Bazley's bounds for two particles on a 3-sphere, with Rydberg-dressed repulsion

Two spin-½ fermions on the surface of a 3-sphere in ℝ⁴ have H = −½(∇₁² + ∇₂²) + V, with V = 50/(1 + r⁶) along the chord r, for unit radius. E is the lowest level of symmetry ³P°, whose states are functions of r times z₁ − z₂.

Bounds are rounded outwards (lower ones down, upper ones up). Gaps come from the printed numbers.

Write the state as f(r) times the free state with orbital momenta 0 and 1. On f, H = 3/2 + K + V, and means ⟨…⟩ have the weight r⁴(4 − r²)^(1/2) on [0, 2]. Here Krᵏ = ¼k(k + 6) rᵏ − k(k + 3) rᵏ⁻², so Kr² = −10 + 4r². ⟨Krᵏ⟩ = 0 gives ⟨r²⟩ = 5/2, ⟨r⁴⟩ = 7, ⟨r⁶⟩ = 21, ⟨r⁸⟩ = 66 and ⟨r¹⁰⟩ = 429/2.

K has eigenfunctions f₀ = 1 and f₁ = 1 − (2/5)r², at 0 and 4, and ⟨f₁²⟩ = ⟨1 − (4/5)r² + (4/25)r⁴⟩ = 1 − 2 + 28/25 = 3/25. If P projects on the first n, Schwarz's inequality gives Bazley's V ≥ P(PV⁻¹P)⁻¹P. K plus this smaller operator is an n × n matrix with all other levels untouched, so its levels are lower bounds. V⁻¹ = (1 + r⁶)/50 needs
⟨f₀|1 + r⁶|f₀⟩ = ⟨1 + r⁶⟩ = 1 + 21 = 22
⟨f₀|1 + r⁶|f₁⟩ = ⟨1 − (2/5)r² + r⁶ − (2/5)r⁸⟩ = 1 − 1 + 21 − 132/5 = −27/5
⟨f₁|1 + r⁶|f₁⟩ = ⟨1 − (4/5)r² + (4/25)r⁴ + r⁶ − (4/5)r⁸ + (4/25)r¹⁰⟩ = 66/25.
Normalized, V⁻¹ ≈ [[0.4400, −0.3118], [−0.3118, 0.4400]], which is inverted before rounding.
n = 1 gives the level 50/22 ≈ 2.273 < 4, so E − 3/2 ≥ 2.272.
For n = 2, inverting and adding K gives [[4.564, 3.234], [3.234, 8.564]], with lowest eigenvalue 6.564 − √(2² + 3.234²) ≈ 2.762 < 10, so E − 3/2 ≥ 2.761.

Rayleigh–Ritz in the same functions gives upper bounds. Here are the bounds on E − 3/2, with gaps relative to V's shift of this level, about 2.80.
n | lower | upper | gap
1 | 2.272 | 6.329 | 145%
2 | 2.761 | 2.864 | 3.7%
4 | 2.7950 | 2.7985 | 0.13%
8 | 2.7979556 | 2.7979642 | 0.00031%
16 | 2.7979630863 | 2.7979630879 | 5.7×10⁻⁸%
Altogether 4.2979630863 ≤ E ≤ 4.2979630879.